The one-dimensional soft-Coulomb model of B²⁺

Three electrons on a continuous line repel by w(r) = 1/√(r² + 0.25), in atomic units. A nucleus of charge 5 attracts each with v(x) = −5/√(x² + 0.25). E is the lowest doublet, and E′ the lowest quartet.

Bounds, including those on v, orbital energies and Onsager's cost, are rounded outwards (lower ones down, upper ones up). Gaps and the percentage recovered come from the printed numbers.

Cutting the line at ±8 with Neumann conditions can only lower E, and v ≥ −0.624 outside. With one, two or three electrons out there, their repulsion dropped and the rest bounded as below, the energy is at least −13.714 − 0.624 = −14.338, −7.625 − 2 × 0.624 = −8.873 or −3 × 0.624 = −1.872. So a lower bound for |x| < 8 holds on the whole line, up to −14.338.

At the nucleus, v(0) = −10. Inside the cuts, orbitals 1 to 8 have energies of at least −7.625, −4.231, −2.634, −1.768, −1.265, −0.949, −0.757, −0.624. Dropping w gives E ≥ −2 × 7.625 − 4.231 = −19.481.

Onsager: w is positive definite, so the three electrons with countercharge 2.1 at 0 have energy ≥ 0, self-terms included. In place of their repulsion, v becomes −2.9/√(x² + 0.25), at a cost of ½(3 + 2.1²)w(0) ≤ 7.410. The new levels inside the cuts give E ≥ −2 × 4.117 − 1.934 − 7.410 = −17.578, recovering 53% of w's effect (about 3.62).

A preliminary trial state gives E ≤ −15.85. Bazley's inequality w ≥ P[P(w + c)⁻¹P]⁻¹P − c holds for any projection P and shift c > 0. If P keeps the orbital products with energy under the cutoff −15.85 + 3c, all others stay at or above −15.85, and a finite matrix gives the bound. Projected singly, the pairs in the orbitals (1,1,2), even or odd under exchange, would trade means for harmonic means:
pair | number | ⟨w⟩ | 1/⟨1/(w + 0.1)⟩ − 0.1
(1,1) even | 1 | 1.557 | 1.449
(1,2) odd | 1.5 | 1.190 − 0.183 ≈ 1.007 | 0.909
(1,2) even | 0.5 | 1.190 + 0.183 ≈ 1.373 | 1.209
First order is about −19.481 + 1.557 + 1.5 × 1.007 + 0.5 × 1.373 ≈ −15.727. The cutoff −15.55 keeps nine doublets and gives −16.045. The best trial state's main configurations in the first eight orbitals have these uncertified weights.
orbitals | energy | in that matrix's lowest state | in the best trial state (hard-wall orbitals)
(1,1,2) | −2 × 7.625 − 4.231 = −19.481 | 0.9715 | 0.9502
(1,1,4) | −2 × 7.625 − 1.768 = −17.018 | 0.0269 | 0.0361
(1,2,3) | −7.625 − 4.231 − 2.634 = −14.490 | left out | 0.0079
(1,1,6) | −2 × 7.625 − 0.949 = −16.199 | 0.0013 | 0.0022
(1,1,8) | −2 × 7.625 − 0.624 = −15.874 | 0.0003 | 0.0010
(1,2,5) | −7.625 − 4.231 − 1.265 = −13.121 | left out | 0.0005
all others | – | under 0.0005 | 0.0021

Rayleigh–Ritz with walls at ±8 gives upper bounds, and gaps are relative to w's effect, 3.62.
c | cutoff | Neumann states | lower | upper | gap | time
0.1 | −15.55 | 9 | −16.05 | −15.80 | 6.9% | 80 ms
1 | −12.85 | 23 | −15.919 | −15.851 | 1.9% | 0.11 s
2 | −9.85 | 75 | −15.879 | −15.857 | 0.61% | 0.15 s
3 | −6.85 | 232 | −15.8685 | −15.8593 | 0.25% | 0.25 s
5 | −0.85 | 1098 | −15.8631 | −15.8606 | 0.069% | 1.8 s
At the fixed cutoff −6.85, c = 0.15 gives −15.8916, c = 1.5 gives −15.8739, c = 3 gives −15.8685 and c = 3.3 gives only the omitted states' −6.85 − 3 × 3.3 = −16.75. Altogether −15.8631 ≤ E ≤ −15.8606.

The same method encloses the other state.
state | bound without w (inside the cuts) | main orbitals and weight | lower | upper | minus E
lowest quartet | −14.490 | (1,2,3), 92% | −12.1760 | −12.1745 | [3.6846, 3.6886]

Heavier nuclei give:
nuclear charge | E | E′ − E
6 | [−20.3432, −20.3400] | [4.5901, 4.5953]
7 | [−24.9513, −24.9476] | [5.4569, 5.4631]
9 | [−34.4447, −34.4429] | [7.0882, 7.0914]